H₅⁴⁺ as an irregular planar cluster, lowest π state: a lower bound from the local energy, built term by term

An electron moves around these fixed nuclei, with positions (x, y, z) in bohr:
  1: charge 1 at (−0.1, 1.1, 0)
  2: charge 1 at (1.1, −0.9, 0)
  3: charge 1 at (−0.7, −1.3, 0)
  4: charge 1 at (1.6, 0.6, 0)
  5: charge 1 at (−2, 0.4, 0)
E is the lowest level that is odd in z. In atomic units, without the constant repulsion between the nuclei, H = −∇²/2 + V, where V is the sum over the nuclei of −(charge)/(distance from the nucleus). The lowest such state is χ = z times a positive function, as it has no nodes beyond those that its symmetry forces. Since ∇²χ = 0, ∇²(χf) = χΔf, where Δf = ∇²f + 2∇χ·∇f/χ.
A variational calculation with many Gaussians gives E ≈ −1.5703 (computed). The task is to prove a lower bound without a basis set.

Terms that are alike share a coefficient, and are written as sums:
  Σ is over all the nuclei
  Σ_A is over nucleus 1
  Σ_B is over nucleus 2
  Σ_C is over nucleus 3
  Σ_D is over nucleus 4
  Σ_F is over nucleus 5
  Σ_K is over the pair (2, 4), 1.6 apart
  Σ_L is over the pair (1, 4), 1.8 apart
  Σ_M is over the pair (2, 3), 1.8 apart
  Σ_N is over the pair (1, 5), 2.0 apart
  Σ_O is over the pair (3, 5), 2.1 apart
  Σ_P is over the pair (1, 2), 2.3 apart
  Σ_U is over the triple (1, 2, 3)
Inside a sum, a, b and d are the electron's distances from the first, second and third nucleus. So |∇a| = 1 and Δa = 4/a, and c = ∇a·∇b is the cosine of the angle between the directions to the two nuclei. Also r² = x² + y² + z².

The local energy of φ = χ exp(−S) is
  W = Hφ/φ = V + ΔS/2 − |∇S|²/2.
For any state ψ of this symmetry, integration by parts gives ⟨ψ|H − W|ψ⟩ = ∫|∇ψ − ψ∇φ/φ|²/2 ≥ 0, so E ≥ inf W (Barta's inequality). Here S must be finite inside the region. It may have cusps, but no kink across a surface, which would add a delta function to W. W is concave in the coefficients of S, so optimizing them is a convex problem with one constraint for each configuration, and only a few constraints are active. Adding a multiple of f to S changes W at the rate Δf/2 − ∇S·∇f. It can raise the best bound by at most its coefficient times the sum of these rates, weighted by the active constraints' Lagrange multipliers. Limits are for ε → 0⁺. Where W diverges, the constraint is that its leading coefficient is not negative, and the rates are those of that coefficient. The rates use the printed coefficients. Multipliers and optimized values are only computed. The multipliers add up to 1, apart from those where W diverges, and negligible ones are left out. “Proved” means that W ≥ the bound was verified for all configurations by interval arithmetic on boxes, with 1/r as a coordinate far away, and with each pole bounded through its coefficient. Proved bounds are rounded down, and the gaps and their percentages come from the bounds and E as printed.

Start with S = α Σ_A(a) + β Σ_B(a) + γ Σ_C(a) + δ Σ_D(a) + η Σ_F(a), a product of orbitals on all the nuclei. W's poles at the nuclei must not be negative, so α ≥ 1/2, β ≥ 1/2, γ ≥ 1/2, δ ≥ 1/2 and η ≥ 1/2. But far away all the ∇a are parallel, so |∇S|² tends to at least 25/4, and the best bound is only −25/8. S needs each cusp only near its own nucleus.

Each new term comes from a scan of simple ones, with additive constants sized from the variational calculation. Every candidate in turn is added, with all the coefficients roughly optimized, and one is picked by how close its bound comes to the computed E, with a penalty for a long formula. The other candidates shown are sampled afterwards, favouring those that gain, but leaving out any that beat it or nearly tie. Pairs of the candidates shown are tried too, though some may be skipped. A pair is kept only if it looks clearly better than those tried that include the term picked and have no tiny coefficient. The search also tries dropping a term that it added earlier, or changing any additive constant in it. These tries are reported only when they are adopted.

Round 1. About 400 candidates are tried for a term ζf, including these:
  f = Σ_P(ab/(0.5 + a + b)), Δf = Σ_P(4a/(b(0.5 + a + b)) + 4b/(a(0.5 + a + b)) + 2c/(0.5 + a + b) − 2a(3 + c)/(0.5 + a + b)² − 2b(3 + c)/(0.5 + a + b)² + 4ab(1 + c)/(0.5 + a + b)³).
  f = Σ_O((a − b)³), Δf = Σ_O(−12a²/b + 48a + 12b²/a − 48b − 12ac + 12bc).
  f = y²/√(1 + r²), Δf = −9y²/((1 + r²)√(1 + r²)) + 3r²y²/((1 + r²)²√(1 + r²)) + 2/√(1 + r²).
  f = ln(Σ(exp(−0.6a))), for which, with m for the sum, ∇m = Σ((−0.6 exp(−0.6a))∇a), Δm = Σ((0.36 − 2.4/a) exp(−0.6a)) and Δf = Δm/m − |∇m|²/m².
  f = Σ_P((a − b)⁴), Δf = Σ_P(16(a − b)³/a − 16(a − b)³/b + 24(1 − c)(a − b)²).
With all the coefficients optimized again:
  f | best ζ | bound
  Σ_P(ab/(0.5 + a + b)) | 1.1 | −1.827
  Σ_O((a − b)³) | no gain (meaning under about 1% of what is left to gain)
  y²/√(1 + r²) | no gain
  ln(Σ(exp(−0.6a))) | −1.4 | −1.601
  Σ_P((a − b)⁴) | −0.016 | −2.072
Keep ln(Σ(exp(−0.6a))), so that S = α Σ_A(a) + β Σ_B(a) + γ Σ_C(a) + δ Σ_D(a) + η Σ_F(a) + ζ ln(Σ(exp(−0.6a))).
With ζ = −1.4, η = 0.1, δ = 0.13, γ = 0.13, β = 0.16 and α = 0.164, E ≥ −1.603 is proved, which leaves a gap of 0.033 to the computed E.
At the optimum, the active constraints are:
  (1) (−0.03, 0.1, 1.58), 1.9 from nucleus 1: multiplier 0.64
  (2) (2.26, −0.72, 0.01), 1.2 from nucleus 2: multiplier 0.16
  (3) (−1.6, −1.7, 0), 0.98 from nucleus 3: multiplier 0.1
  (4) (−0.4, 2.1, 0), 1.0 from nucleus 1: multiplier 0.1

Round 2. About 300 candidates are tried for a term κf, including these:
  f = Σ_B(√(10 + a²)), Δf = Σ_B(5/√(10 + a²) − a²/((10 + a²)√(10 + a²))).
  f = Σ_M(a/(a + b)), Δf = Σ_M(4/(a(a + b)) − 2(3 + c)/(a + b)² − 4a/(b(a + b)²) + 4a(1 + c)/(a + b)³).
  f = z²/(3 + r²)², Δf = 6/(3 + r²)² − 36z²/(3 + r²)³ + 24r²z²/(3 + r²)⁴.
  f = ln(Σ(a)), for which, with m for the sum, ∇m = Σ((1)∇a), Δm = Σ(4/a) and Δf = Δm/m − |∇m|²/m².
  f = ln(Σ(1/(20 + a²))), for which, with m for the sum, ∇m = Σ((−2a/(20 + a²)²)∇a), Δm = Σ(8a²/(20 + a²)³ − 10/(20 + a²)²) and Δf = Δm/m − |∇m|²/m².
  f = Σ_U(abd/(a + b + d)²).
One more from the sample is left out, because its weighted sum of rates is unreliable.
With all the coefficients optimized again:
  f | rates at (1), (2), (3), (4) | weighted sum | best κ | bound
  Σ_B(√(10 + a²)) | 0.11, 0.32, −0.24, −0.45 | 0.053 | 0.17 | −1.596
  Σ_M(a/(a + b)) | −0.0071, 0.076, −0.12, −0.0020 | −0.0046 | no gain
  z²/(3 + r²)² | −0.099, 0.040, 0.042, 0.052 | −0.048 | −0.22 | −1.596
  ln(Σ(a)) | −0.0028, −0.13, −0.12, −0.12 | −0.047 | −0.35 | −1.588
  ln(Σ(1/(20 + a²))) | −0.036, 0.017, 0.024, 0.021 | −0.016 | −1.6 | −1.583
  Σ_U(abd/(a + b + d)²) | −0.019, 0.032, 0.072, 0.051 | 0.0053 | 0.13 | −1.601
Keep ln(Σ(1/(20 + a²))), so that S = α Σ_A(a) + β Σ_B(a) + γ Σ_C(a) + δ Σ_D(a) + η Σ_F(a) + ζ ln(Σ(exp(−0.6a))) + κ ln(Σ(1/(20 + a²))).
With κ = −1.6, ζ = −1.48, η = 0.028, δ = 0.064, γ = 0.067, β = 0.089 and α = 0.099, E ≥ −1.5833 is proved, which leaves a gap of 0.013.
At the optimum, the active constraints are:
  (1) (−0.05, 0.04, 2.25), 2.5 from nucleus 1: multiplier 0.53
  (2) (−0.1, 0.1, 1.3), 1.6 from nucleus 1: multiplier 0.34
  (3) (1.5, −1.1, 0), 0.45 from nucleus 2: multiplier 0.04
  (4) (−0.4, 1.7, 0), 0.67 from nucleus 1: multiplier 0.04
  (5) (−1.1, −1.6, 0), 0.50 from nucleus 3: multiplier 0.03
  (6) (1.9, 0.6, 0), 0.30 from nucleus 4: multiplier 0.02

Round 3. About 290 candidates are tried for a term νf, including these:
  f = Σ_F(a²/(5 + a)), Δf = Σ_F(10/(5 + a) − 8a/(5 + a)² + 2a²/(5 + a)³).
  f = x/√(10 + r²), Δf = 3r²x/((10 + r²)²√(10 + r²)) − 7x/((10 + r²)√(10 + r²)).
  f = √(10 + r²), Δf = 5/√(10 + r²) − r²/((10 + r²)√(10 + r²)).
  f = Σ_L(a/(5 + b)), Δf = Σ_L(4/(a(5 + b)) − 4a/(b(5 + b)²) − 2c/(5 + b)² + 2a/(5 + b)³).
With all the coefficients optimized again:
  f | rates at (1), (2), (3), (4), (5), (6) | weighted sum | best ν | bound
  Σ_F(a²/(5 + a)) | −0.10, 0.29, −0.42, 0.33, 0.25, −0.48 | 0.040 | 0.044 | −1.5818
  x/√(10 + r²) | 0.019, 0.041, −0.29, 0.11, 0.24, −0.35 | 0.017 | 0.056 | −1.5823
  √(10 + r²) | −0.15, 0.33, 0.016, 0.068, −0.027, −0.056 | 0.034 | 0.24 | −1.5793
  Σ_L(a/(5 + b)) | −0.038, 0.050, −0.11, 0.23, −0.040, −0.45 | −0.0085 | −0.17 | −1.5817
Keep √(10 + r²), so that S = α Σ_A(a) + β Σ_B(a) + γ Σ_C(a) + δ Σ_D(a) + η Σ_F(a) + ζ ln(Σ(exp(−0.6a))) + κ ln(Σ(1/(20 + a²))) + ν√(10 + r²).
With ν = 0.24, κ = −0.8, ζ = −1.59, η = 0.02, δ = 0.05, γ = 0.048, β = 0.08 and α = 0.078, E ≥ −1.5797 is proved, which leaves a gap of 0.0094.
At the optimum, the active constraints are:
  (1) (0, 0, 2.7), 2.9 from nucleus 1: multiplier 0.35
  (2) (−0.3, 0, 1), 1.5 from nucleus 1: multiplier 0.32
  (3) (2.08, −0.45, 0), 1.1 from nucleus 2: multiplier 0.16
  (4) (−0.4, 2.1, 0), 1.0 from nucleus 1: multiplier 0.1
  (5) (−1.7, −1.5, 0), 1.0 from nucleus 3: multiplier 0.07

Round 4. About 290 candidates are tried for a term τf, including these:
  f = Σ_O(ab/(a + b)), Δf = Σ_O(4a/(b(a + b)) + 4b/(a(a + b)) + 2c/(a + b) − 2a(3 + c)/(a + b)² − 2b(3 + c)/(a + b)² + 4ab(1 + c)/(a + b)³).
  f = Σ_K(b/(2 + a)), Δf = Σ_K(4/(b(2 + a)) − 4b/(a(2 + a)²) − 2c/(2 + a)² + 2b/(2 + a)³).
  f = z²/(10 + r²)², Δf = 6/(10 + r²)² − 36z²/(10 + r²)³ + 24r²z²/(10 + r²)⁴.
  f = Σ_L(a/(a + b)), Δf = Σ_L(4/(a(a + b)) − 2(3 + c)/(a + b)² − 4a/(b(a + b)²) + 4a(1 + c)/(a + b)³).
  f = ln(Σ(1/(1 + a)⁴)), for which, with m for the sum, ∇m = Σ((−4/(1 + a)⁵)∇a), Δm = Σ(20/(1 + a)⁶ − 16/(a(1 + a)⁵)) and Δf = Δm/m − |∇m|²/m².
  f = Σ_U(1/(a + b + d)).
One more from the sample is left out, because its weighted sum of rates is unreliable.
With all the coefficients optimized again:
  f | rates at (1), (2), (3), (4), (5) | weighted sum | best τ | bound
  Σ_O(ab/(a + b)) | −0.28, 0.29, −0.25, −0.097, 0.22 | −0.040 | −0.045 | −1.5784
  Σ_K(b/(2 + a)) | −0.047, 0.012, 0.24, 0.0070, −0.087 | 0.020 | 0.057 | −1.5785
  z²/(10 + r²)² | −0.012, 0.0013, 0.014, 0.014, 0.013 | 0.00077 | 0.52 | −1.5790
  Σ_L(a/(a + b)) | −0.00855, 0.0612, −0.156, 0.0763, −0.000749 | −0.00079 | no gain
  ln(Σ(1/(1 + a)⁴)) | 0.77, −0.0018, −0.34, −0.20, −0.39 | 0.17 | 0.013 | −1.5776
  Σ_U(1/(a + b + d)) | 0.031, −0.046, 0.020, 0.031, 0.026 | 0.0043 | no gain
Keep ln(Σ(1/(1 + a)⁴)), so that S = α Σ_A(a) + β Σ_B(a) + γ Σ_C(a) + δ Σ_D(a) + η Σ_F(a) + ζ ln(Σ(exp(−0.6a))) + κ ln(Σ(1/(20 + a²))) + ν√(10 + r²) + τ ln(Σ(1/(1 + a)⁴)).
With τ = 0.013, ν = 0.35, κ = −0.3, ζ = −1.713, η = 0.007, δ = 0.04, γ = 0.045, β = 0.071 and α = 0.074, E ≥ −1.5779 is proved, which leaves a gap of 0.0076.
At the optimum, the active constraints are:
  (1) (−0.3, 0.1, 1.1), 1.5 from nucleus 1: multiplier 0.44
  (2) (0, −0.1, 3.1), 3.3 from nucleus 1: multiplier 0.27
  (3) (2.2, −0.8, 0), 1.1 from nucleus 2: multiplier 0.17
  (4) (−1.7, −1.5, 0), 1.0 from nucleus 3: multiplier 0.06
  (5) (−0.5, 2, 0), 0.98 from nucleus 1: multiplier 0.06
  (6) (1.6 + ε, 0.6, 0), on nucleus 4: εW → 2δ − 0.596ζ − 7.65τ − 1 (to three digits), multiplier 0.026

Round 5. About 290 candidates are tried for a term ξf, including these:
  f = x²y²/(10 + r²)², Δf = 2x²/(10 + r²)² + 2y²/(10 + r²)² − 52x²y²/(10 + r²)³ + 24r²x²y²/(10 + r²)⁴.
  f = x²y²/(3 + r²)², Δf = 2x²/(3 + r²)² + 2y²/(3 + r²)² − 52x²y²/(3 + r²)³ + 24r²x²y²/(3 + r²)⁴.
  f = y²/(3 + r²)², Δf = 2/(3 + r²)² − 36y²/(3 + r²)³ + 24r²y²/(3 + r²)⁴.
  f = Σ_N((a − b)³), Δf = Σ_N(−12a²/b + 48a + 12b²/a − 48b − 12ac + 12bc).
  f = y²/(10 + r²)², Δf = 2/(10 + r²)² − 36y²/(10 + r²)³ + 24r²y²/(10 + r²)⁴.
  f = Σ_L(a/(0.5 + b)), Δf = Σ_L(4/(a(0.5 + b)) − 4a/(b(0.5 + b)²) − 2c/(0.5 + b)² + 2a/(0.5 + b)³).
With all the coefficients optimized again:
  f | rates at (1), (2), (3), (4), (5), (6) | weighted sum | best ξ | bound
  x²y²/(10 + r²)² | 0.00075, 0.000026, −0.015, −0.060, 0.0037, 0 | −0.0056 | −0.097 | −1.5774
  x²y²/(3 + r²)² | 0.0051, 0.000063, −0.054, −0.22, 0.0082, 0 | −0.020 | −0.022 | −1.5774
  y²/(3 + r²)² | 0.052, 0.0063, 0.0053, −0.016, −0.079, 0 | 0.020 | 0.11 | −1.5763
  Σ_N((a − b)³) | −2.0, −0.43, 0.86, −2.0, −2.3, 0 | −1.1 | −0.00044 | −1.5773
  y²/(10 + r²)² | 0.0077, 0.0026, 0.00071, −0.0074, −0.025, 0 | 0.0023 | 0.23 | −1.5774
  Σ_L(a/(0.5 + b)) | 0.18, −0.043, −0.43, −0.014, 0.21, −14 | −0.36 | −0.0099 | −1.5768
Keep y²/(3 + r²)², so that S = α Σ_A(a) + β Σ_B(a) + γ Σ_C(a) + δ Σ_D(a) + η Σ_F(a) + ζ ln(Σ(exp(−0.6a))) + κ ln(Σ(1/(20 + a²))) + ν√(10 + r²) + τ ln(Σ(1/(1 + a)⁴)) + ξy²/(3 + r²)².
With ξ = 0.1, τ = 0.015, ν = 0.4, κ = −0.15, ζ = −1.78, η = −0.007, δ = 0.028, γ = 0.039, β = 0.0592 and α = 0.071, E ≥ −1.5766 is proved, which leaves a gap of 0.0063.

So far, S = 0.071 Σ_A(a) + 0.0592 Σ_B(a) + 0.039 Σ_C(a) + 0.028 Σ_D(a) − 0.007 Σ_F(a) − 1.78 ln(Σ(exp(−0.6a))) − 0.15 ln(Σ(1/(20 + a²))) + 0.4√(10 + r²) + 0.015 ln(Σ(1/(1 + a)⁴)) + 0.1y²/(3 + r²)²
gives E ≥ −1.5766. The gap is 0.40% of the binding energy, −E.

The search went further. Those steps are left out, as each gained little or was not proved, but they did lead to a better bound. The best one proved is E ≥ −1.5754, which leaves a gap of 0.0051, and comes from
  S = 0.082 Σ_A(a) + 0.0622 Σ_B(a) + 0.0425 Σ_C(a) + 0.023 Σ_D(a) − 0.01 Σ_F(a) − 1.8 ln(Σ(exp(−0.6a))) + 0.42√(10 + r²) + 0.021 ln(Σ(1/(1 + a)⁴)) + 0.09y²/(3 + r²)² − 0.01 Σ_L(a/(0.5 + b)) − 0.001 Σ_M((a − b)²).